Frustrating spins 1/2 and 5/2 on an elongated square pyramid

Sites 1, 2, 3, 4 have spin s = 5/2; sites 5…9 have spin s = 1/2. H = Σ J Sᵢ·Sⱼ over 16 bonds:
J = 1 on 1–5, 1–9, 2–6, 2–9, 3–7, 3–9, 4–8, 4–9
J = −1 on 5–6, 5–8, 6–7, 7–8
J = x on 1–2, 1–4, 2–3, 3–4
As x rises from 0, bound the first point x* at which the ground state's total spin changes.

Bounds are rounded outwards (lower ones down, upper ones up), and the intercepts and slopes of the states' lines are rounded up. Percentages come from the printed bounds.

Write H = A + xB. For x ≤ 0, Lieb–Mattis applies to the sublattices {1,2,3,4} and {5…9}, of spins 4×5/2 = 10 and 5×1/2 = 5/2, so S = 15/2. Let E be the lowest energy with S = 15/2, and F that of the other 12 sectors. Certified diagonalization (0.6 s) gives, at x = 0:
S | multiplets | energy ≥ | slope ⟨B⟩ ≤
7/2 | 720 | −10.334 | 6.907
9/2 | 676 | −10.976 | 9.884
11/2 | 560 | −11.635 | 14.102
13/2 | 412 | −12.288 | 18.275
15/2 | 272 | −12.953 | 23.621
17/2 | 160 | −10.268 | 24.324
19/2 | 80 | −7.465 | 24.782
21/2 | 31 | −4.550 | 25.000
The 5 sectors left out have energy ≥ −9.689.

Split B into solvable pieces, with S(…) summing spins:
  S(1,3)·S(2,4) ≥ −5×(5 + 1) = −30
So B ≥ −30. By Weyl, F ≥ −12.288 − 30x while E's state at x = 0 gives E ≤ −12.952 + 23.621x, so x* ≥ 0.664/53.621 ≥ 0.0123.

E and F are concave, so they lie above their chords and below their states' lines ⟨A⟩ + x⟨B⟩. The spin holds while one of E's lines is under F's chords, and has changed once one of F's lines is under E's chords. A coarse scan first finds the spin changed at x = 0.5, so start there.
x = 0.5: E ≥ −7.16 with line −3.751 − 6.816x, and F ≥ −20.829 (S = 1/2) with line −7.633 − 26.39x.
  −12.952 + 23.621x minus F's chord is −0.664 at 0 and 19.6875 at 0.5, so x* ≥ 0.5×0.664/20.3515 ≥ 0.016.
  −7.633 − 26.39x minus E's chord is 5.32 at 0 and −13.668 at 0.5, so x* ≤ 0.5×5.32/18.988 ≤ 0.15.
x = 0.1: E ≥ −10.618 with line −12.92 + 23.028x, and F ≥ −11.255 (S = 9/2) with line −10.758 − 4.96x.
  −12.952 + 23.621x minus F's chord is −0.664 at 0 and 0.6651 at 0.1, so x* ≥ 0.1×0.664/1.3291 ≥ 0.049.
  −10.758 − 4.96x minus E's chord is 2.195 at 0 and −0.636 at 0.1, so x* ≤ 0.1×2.195/2.831 ≤ 0.078.
x = 0.06: E ≥ −11.5445 with line −12.943 + 23.3105x, and F ≥ −11.4484 (S = 13/2) with line −12.2194 + 12.8522x.
  [0, 0.06] is safe: at worst, at 0.06, −11.544 < −11.449.
  −12.943 + 23.3105x minus F's chord is −0.09597 at 0.06 and 0.64305 at 0.1, so x* ≥ 0.06 + 0.04×0.09597/0.73902 ≥ 0.0651.
  −12.2194 + 12.8522x minus E's chord is 0.096232 at 0.06 and −0.31618 at 0.1, so x* ≤ 0.06 + 0.04×0.096232/0.412412 ≤ 0.0694.
x = 0.071: E ≥ −11.2885 with line −12.9384 + 23.2403x, and F ≥ −11.3075 (S = 13/2) with line −12.2135 + 12.7623x.
  −12.9384 + 23.2403x minus F's chord is −0.095582 at 0.06 and 0.0191613 at 0.071, so x* ≥ 0.06 + 0.011×0.095582/0.1147433 ≥ 0.06916.
  −12.2135 + 12.7623x minus E's chord is 0.096738 at 0.06 and −0.0188767 at 0.071, so x* ≤ 0.06 + 0.011×0.096738/0.1156147 ≤ 0.06921.

So 0.06916 ≤ x* ≤ 0.06921. The width is 0.072% of the lower end, and Weyl's bound reached 18% of that end. To first order in x, S = 13/2 would cross at (−12.288 + 12.953)/(23.621 − 18.275) ≈ 0.124. Classical spins start to cant near 0.0722. Further diagonalization finds a ground state with S = 13/2 at x = 0.0694; S = 1/2 at x = 0.5, 1, 1.5 and 2; S = 3/2 at x = 3, 5 and 10.